Gap between bands −2 and −1 of a Dirac cone in a centred rectangular superlattice with plane group cm

In the infinite plane, H = σ·p + U + mσz with p = −i∇ and

U = −C₁
m = 0.5 + 0.8 C₂
C₁ = cos x sin y
C₂ = sin 2y

The coordinates are the phases of the reciprocal basis vectors b₁ and b₂, the second anticlockwise of the first, and energies are in units of ħ|b₁| times the cone's velocity. Reciprocal vectors G = (h, j) have integer entries with h + j even, and |G|² = h² + 1.5j². Number the bands in order as …, −1, 1, …, continuing from the bare cones. Bound Δ = min E₋₁(k) − max E₋₂(k).

Bounds, including those on ‖W‖ and |k| below, are rounded outwards (lower ones down, upper ones up). Percentages and bounds on Δ come from the printed numbers.

Subdivision bounds the two entries of W = U + mσz: −1.08 ≤ 0.5 − C₁ + 0.8 C₂ ≤ 2.08 and −2.08 ≤ −0.5 − C₁ − 0.8 C₂ ≤ 1.08. So ‖W‖ ≤ 2.08.

H has no lowest level, so a truncated matrix A gives no bound by itself. In the window |E| < 1.5, and for |k| ≤ 1.021, an omitted wave keeps a margin d = |G| − 1.021 − 2.08 − 1.5. If every d is positive, the omitted block of H − E has an inverse between ±1/d, even while W is being switched on. So by the Schur complement, with N states kept, bands −2 and −1 lie between levels N/2 − 1 and N/2 of A − R and the same levels of A + R, where R = Σ W|p⟩⟨p|W/d over the omitted states. A bound counts only if it falls inside the window. Where a coarse search puts the edges:

states | least d | E₋₂ at (2/3, 1/36), in A | certified | E₋₁ at (5/6, 5/36), in A | certified
18 | (√10 − 1.021) − 3.58 ≈ −1.44 | −0.9434 | no bound | −0.7151 | no bound
46 | (√22 − 1.021) − 3.58 ≈ 0.09 | −0.8949 | [−0.94, −0.61] | −0.6773 | [−0.8, 0.6]
82 | (√36 − 1.021) − 3.58 ≈ 1.40 | −0.89393 | [−0.89439, −0.89345] | −0.6763 | [−0.6769, −0.6757]
154 | (√62.5 − 1.021) − 3.58 ≈ 3.30 | −0.89386 | [−0.89386, −0.89385] | −0.67619 | [−0.67619, −0.67618]

In A, E₋₂ is too low with 18, 46 or 82 states, and E₋₁ is too low with 18, 46 or 82 states. The lattice's symmetries, with the spin turned to match and time reversed for each reflection, leave 1/2 of the zone, a polygon with corners (1, 0), (−1, 0), (1, 1/6), (0, 5/6) and (−1, 1/6).

k | bare cones | E₋₂ | E₋₁
(0, 0) | −1.58, 0 | [−1.259, −1.258] | [−0.353, −0.352]
(1/2, 1/2) | −0.79, −0.79 | [−0.924, −0.923] | [−0.613, −0.612]
(1, 0) | −1.00, −1.00 | [−1.009, −1.008] | [−0.666, −0.665]
(1, 1/6) | −1.02, −1.02 | [−1.024, −1.023] | [−0.655, −0.654]

A is affine in k. On a triangle, the top Ritz value of A + R in the centre's states up to band −2 is convex, and so greatest at a corner. Six triangles give E₋₂ ≤ −0.600:

corners | top Ritz value there
(0, 0), (−1, 0), (0, 1/12) | −1.242, −0.850, −1.237
(0, 1/12), (−1, 0), (−1, 1/6) | −1.010, −0.973, −0.978
(0, 1/12), (0, 5/6), (−1, 1/6) | −1.214, −0.851, −0.803
(1, 0), (0, 0), (0, 1/12) | −0.617, −1.228, −1.223
(1, 0), (0, 5/6), (0, 1/12) | −0.600, −0.914, −1.192
(1, 0), (1, 1/6), (0, 5/6) | −0.846, −0.909, −0.750

For E₋₁, add to A − R a large multiple of the projector on the centre's states up to band −2. By its rank, the least eigenvalue is still at most the level that bounds E₋₁. That is concave, and so least at a corner. Six triangles give E₋₁ ≥ −0.951:

corners | least eigenvalue there
(0, 0), (−1, 0), (0, 1/12) | −0.367, −0.866, −0.376
(0, 1/12), (−1, 0), (−1, 1/6) | −0.517, −0.732, −0.737
(0, 1/12), (0, 5/6), (−1, 1/6) | −0.409, −0.817, −0.861
(1, 0), (0, 0), (0, 1/12) | −0.951, −0.361, −0.369
(1, 0), (0, 5/6), (0, 1/12) | −0.947, −0.813, −0.397
(1, 0), (1, 1/6), (0, 5/6) | −0.805, −0.744, −0.849

Conversely, E₋₂ ≥ −0.89127 at about (0.707, 0.027) and E₋₁ ≤ −0.68335 at about (0.828, 0.012), both found by the bisection below, so Δ ≤ 0.20792. The slack is the distance to that, as a share of its size. Now bisect the worst cell repeatedly, each half keeping its parent's bound if that is better.

triangles | max E₋₂ ≤ | min E₋₁ ≥ | Δ ≥ | slack | time
6 + 6 | −0.600 | −0.951 | −0.351 | 269% | 0.4 s
24 + 24 | −0.847 | −0.737 | 0.110 | 47% | 2.0 s
100 + 100 | −0.8892 | −0.6837 | 0.2055 | 1.2% | 8.6 s
400 + 100 | −0.89123 | −0.68363 | 0.20760 | 0.15% | 20 s

So 0.20760 ≤ Δ ≤ 0.20792. Discarding the cells whose bounds rule them out puts the maximum within 0.24 of (0.707, 0.027) and the minimum within 0.19 of (0.828, 0.012), up to symmetry.